The second electron miniband of a GaAs/AlGaAs superlattice with four layers in 12.8 nm

At zero in-plane momentum, an electron's envelope u(z) has H = −(d/dz) p (d/dz) + V, with p = (38.1/m) meV nm² for a relative mass m. These model layers repeat without end:

layer | material | d (nm) | V (meV) | m
1 | Al0.4Ga0.6As | 0.8 | 330 | 0.1
2 | GaAs | 5 | 0 | 0.067
3 | Al0.4Ga0.6As | 1 | 330 | 0.1
4 | Al0.1Ga0.9As | 6 | 85 | 0.075

Enclose miniband 2 for all Bloch vectors, in meV.

All bounds are rounded outwards (lower ones down, upper ones up). Widths, gaps and percentages come from the printed bounds.

A free (Neumann) cut lets u jump, so it can only lower the levels. A hard (Dirichlet) one forces u = 0, and can only raise them. Neither leaves any dependence on the Bloch vector. Cutting all four interfaces leaves boxes with levels V + p(jπ/d)², from j = 0 if free and j = 1 if hard. Here p ≈ 381.0, 568.7, 381.0, 508.0 and pπ²/d² ≈ 5875, 224.5, 3760, 139.3. Rounded outwards, the free levels start 0, 85, 224 and the hard ones 225, 225, 643.

Cutting through the middles of layers 1 and 3 leaves two wells.

between layers | lowest free levels ≥ | lowest hard levels ≤
1 and 3 | 41.4, 251.5 | 143.5, 580.3
3 and 1 | 111.3, 247.5 | 183.3, 479.8

Sorted, these put miniband 2 in [111.3, 183.3] and miniband 3 above 247.5, which proves a gap between them.

Each level is certified by a count. A layer's solution with end values u and w gives ⟨H − E⟩ = a(u² + w²) − 2buw, where q = √(|E − V|/p), a = pq cot qd and b = pq/sin qd (hyperbolic if E < V). Adding these forms gives an exact Schur complement, a cyclic matrix in which neighbouring interfaces couple by −b (the last by +b if u is antiperiodic). So the levels below E number Σ ⌊qd/π⌋, over layers with E > V, plus that matrix's negative pivots (Wittrick–Williams).

By Floquet theory the bottom of miniband 2 is the second antiperiodic level. At E = 134.1, with p and q unrounded in the later columns:

layer | E − V | q | qd | a | b
1 | −195.9 | 0.7171 | 0.574 | 527.38 | 451.10
2 | 134.1 | 0.4856 | 2.428 | −318.99 | 421.91
3 | −195.9 | 0.7171 | 0.717 | 444.17 | 350.21
4 | 49.1 | 0.3109 | 1.865 | −47.91 | 165.04

From the interface before layer 1, the diagonal is 479.47, 208.39, 125.18, 396.26 and the corner entry 165.04. These rounded entries have pivots 479, −216, 949, 1.2, of the same signs as the exact ones, so the count is 0 + 1 = 1 and the bottom is above 134.1.

The top of miniband 2 is the second periodic level. At E = 172.1:

layer | E − V | q | qd | a | b
1 | −157.9 | 0.6438 | 0.515 | 517.63 | 455.83
2 | 172.1 | 0.5501 | 2.751 | −759.02 | 820.96
3 | −157.9 | 0.6438 | 0.644 | 432.23 | 355.90
4 | 87.1 | 0.4141 | 2.484 | −272.63 | 344.35

From the interface before layer 1, the diagonal is 245.00, −241.39, −326.79, 159.60 and the corner entry −344.35. These rounded entries have pivots 245, −1089, 292, −2.8, of the same signs as the exact ones, so the count is 0 + 2 = 2 and the top is below 172.1.

Bisecting on the same count gives the levels for each choice of cut:

cut at | bottom ≥ | top ≤ | excess over the last row's width | time
every interface | 85 | 225 | 270% | –
every barrier | 111.3 | 183.3 | 90% | 0.3 s
middle of layer 1 only | 124.3 | 173.2 | 29% | 76 ms on average
middle of layer 2 only | 76 | 250 | 360% | –
middle of layer 3 only | 127.8 | 172.9 | 19% | –
middle of layer 4 only | 134 | 250 | 206% | –
no cut | 134.18 | 172.04 | – | 62 ms

The free cut in layer 1 loses about 9.9 at the bottom. Adding γu² just after it and subtracting γu² just before it changes nothing in the uncut crystal, but makes the bound 132.09 at γ = −97, 134.18 at γ = −190 and 128.46 at γ = −390 meV nm. These γ are chosen from the uncut crystal's edge state, as about half, once and twice its p(du/dz)/u ≈ −193 there.

With no cut, the bottom is also at most 134.19 and the top at least 172.03, so the width lies in [37.84, 37.86]. Miniband 1 ends in [76.64, 76.65], so the gap below lies in [57.53, 57.55]. Miniband 3 starts in [249.37, 249.38], so the gap above lies in [77.33, 77.35].